Delsarte–Yudin bounds for 66 particles on the sphere S² with the Gaussian core exp(−20r²)

N = 66 classical particles lie on the unit sphere in ℝ³, and r is the chord between two. The energy E sums exp(−20r²) over all 2145 pairs, and E₀ is its minimum.

Bounds are rounded outwards (lower ones down, upper ones up). Gaps come from the printed bounds.

With t = x·y = 1 − r²/2, a pair has f(t) = exp(40t − 40). The zonal polynomials of S² are P₁ = t, P₂ = (3t² − 1)/2, P₃ = (5t³ − 3t)/2, P₄ = (35t⁴ − 30t² + 3)/8, P₅ = (63t⁵ − 70t³ + 15t)/8, P₆ = (231t⁶ − 315t⁴ + 105t² − 5)/16, … By the addition theorem, each structure factor S_k = 1 + (1/33) Σ_pairs P_k(t) is a sum of squares. For h = Σ c_k P_k,
E = 2178 c₀ − 33 h(1) + Σ_pairs (f − h) + 33 Σ_(k≥1) c_k S_k,
so E₀ ≥ 2178 c₀ − 33 h(1) if h ≤ f and c₁, c₂, … ≥ 0.

Where should h touch f? The uniform moments are ⟨t^j⟩ = 0, 1/3, 0, 1/5, 0, 1/7, 0, 1/9, 0, … If S₁ to S_m vanished, a particle's 65 partners would have Σ t^j = 66⟨t^j⟩ − 1 = −1, 21, −1, 61/5, −1, 59/7, −1, 19/3, −1, … up to j = m. Rule m, the Gauss or Radau quadrature for these sums, puts w partners at each root t of a polynomial. As f's derivatives are nonnegative, its Hermite interpolant there is an h ≤ f. Each has c_k ≥ 0, and proves E₀ ≥ 33 Σ w f. The last column is the rule's own 1 + Σ w P_(m+1)(t), which no real configuration can make negative. The table skips some m, and its entries are calculated from the unrounded t and w.
m | polynomial | t (w) | f(t) | lower bound | S_(m+1)
1 | 65t + 1 | −0.015 (65) | 2.3×10⁻¹⁸ | 4×10⁻¹⁵ | −31
2 | (t + 1)(16t − 5) | −1 (16.24), 5/16 (48.76) | 1.8×10⁻³⁵, 1.140×10⁻¹² | 1×10⁻⁹ | −34
3 | 31t² + t − 10 | −0.584 (32.46), 0.552 (32.54) | 3.0×10⁻²⁸, 1.654×10⁻⁸ | 1×10⁻⁵ | −24
4 | (t + 1)(25t² − 9t − 5) | −1 (7.21), −0.302 (33.25), 0.662 (24.54) | 1.8×10⁻³⁵, 2.4×10⁻²³, 1.348×10⁻⁶ | 0.001 | −25
5 | 95t³ + 5t² − 55t − 1 | −0.779 (18), −0.018 (28.81), 0.744 (18.19) | 1.3×10⁻³¹, 2.1×10⁻¹⁸, 3.608×10⁻⁵ | 0.02 | −19
7 | 875t⁴ + 70t³ − 720t² − 30t + 69 | −0.864 (11.23), −0.354 (21.07), 0.312 (21.1), 0.826 (11.6) | 4.1×10⁻³³, 3.0×10⁻²⁴, 1.114×10⁻¹², 0.0009600 | 0.36 | −16
10 | (t + 1)(693t⁵ − 210t⁴ − 630t³ + 140t² + 105t − 10) | −1 (1.77), −0.809 (10.21), −0.410 (15.52), 0.089 (16.69), 0.557 (13.52), 0.877 (7.29) | 1.8×10⁻³⁵, 3.7×10⁻³², 3.2×10⁻²⁵, 1.5×10⁻¹⁶, 2.010×10⁻⁸, 0.007214 | 1.734 | −12
13 | degree 7 | −0.954 (3.87), −0.765 (8.41), −0.458 (11.6), −0.081 (12.97), 0.308 (12.34), 0.648 (9.86), 0.891 (5.96) | 1.1×10⁻³⁴, 2.1×10⁻³¹, 4.7×10⁻²⁶, 1.7×10⁻¹⁹, 9.391×10⁻¹³, 7.723×10⁻⁷, 0.01260 | 2.477 | −1.8
14 | degree 8 | −1 (0.69), −0.921 (4.5), …, 0.316 (12.07), 0.650 (9.74), 0.891 (5.93) | 1.8×10⁻³⁵, 4.3×10⁻³⁴, …, 1.298×10⁻¹², 8.436×10⁻⁷, 0.01272 | 2.489 | 9.3
At m = 15, the rule has a root outside (−1, 1). Rule 14 has S₁₆ = 11, S₁₇ = −8.5, S₁₈ = 0.099, S₁₉ = 0.052, S₂₀ = −0.049.

Rule 14 violates S₁₇ ≥ 0. Linear programs go further, with h ≤ f proved in interval arithmetic.
degree | k > 14 held at S_k ≈ 0 | nearest shells t (w) with w ≥ 0.01, uncertified | lower bound | next S_k ≤ −0.002 (k ≤ 38) | seconds
17 | 17 | 0.319 (11.91), 0.651 (9.7), 0.891 (5.93) | 2.492 | S₁₈ = −7.0 | 0.2
18 | 17, 18 | 0.326 (11.48), 0.652 (9.62), 0.891 (5.92) | 2.496 | S₁₉ = −7.2 | 0.2
19 | 17, 18, 19 | 0.364 (8.69), 0.656 (9.32), 0.891 (5.88) | 2.510 | S₂₀ = −4.1 | 0.2
20 | 17, 18, 19, 20 | 0.408 (5.59), 0.659 (9.08), 0.891 (5.87) | 2.516 | S₂₁ = −5.9 | 0.2
38 | 17, 18, 19, 20, 21, 22, 23, 24, 25, 33, 34, 35, 36, 37, 38 | 0.597 (5.4), 0.692 (5.02), 0.892 (5.76) | 2.554 | – | 0.4

The best of 1000 numerical descents has, numerically, the point group C2, 33 kinds of site and the Delaunay coordinations 5 (×12), 6 (×54), with t from −0.996 to 0.907. Its verified energy gives 2.554 ≤ E₀ ≤ 2.720. Relative to the upper bound, the gap is 100% at degree 1, 100% at 2, 100% at 3, 100% at 4, 99% at 5, 87% at 7, 36% at 10, 8.9% at 13, 8.5% at 14, 8.4% at 17, 8.2% at 18, 7.7% at 19, 7.5% at 20 and 6.1% at 38.

Of the remaining gap of 0.166, Σ (f − h) supplies 57.4% (all shares are uncertified, and from unrounded values). Here the trial's pairs are assigned to the relaxed optimum's nearest shell in t, for the first 7 of 15:
r | partners, relaxed | partners, trial | share of gap
0.464 | 5.76 | 5.82 | 44.2%
0.785 | 5.02 | 5.12 | 3.2%
0.898 | 5.40 | 5.24 | 0.2%
1.102 | 0.66 | 1.76 | under 0.1%
1.161 | 8.04 | 6.73 | under 0.1%
1.277 | 4.25 | 4.73 | under 0.1%
1.421 | 2.95 | 3.21 | under 0.1%
The S_k supply 42.6%, with 20.9% from those that the next table leaves out. Forbidding P_k at degree 38 adds the last column to the relative gap. A 0 means zero within the solvers' tolerance.
k | c_k | relaxed S_k | trial S_k | share of gap | loss
1 | 0.0146 | 0 | 1.2×10⁻⁵ | under 0.1% | 94%
2 | 0.0226 | 0 | 0.00084 | 0.4% | 94%
11 | 0.00634 | 0 | 0.029 | 3.7% | 26%
12 | 0.00295 | 0 | 0.034 | 2.0% | 13%
13 | 0.00118 | 0 | 0.13 | 3.2% | 4.2%
14 | 0 | 1.8 | 3.5 | 0% | 0
15 | 0 | 9.6 | 6.5 | 0% | 0
16 | 0 | 1.5 | 1.7 | 0% | 0
17 | 0.000542 | 0 | 0.24 | 2.6% | 1.5%
18 | 0.000640 | 0 | 0.40 | 5.1% | 1.1%
19 | 0.000928 | 0 | 0.25 | 4.7% | 1.2%

No slack term can exceed the gap, so a ground state has every r ≥ 0.24 (by interval bounds on the last f − h; the trial's least is 0.431) and S₁ ≤ 0.166/(33c₁) ≤ 0.35, or |Σx| ≤ 4.9.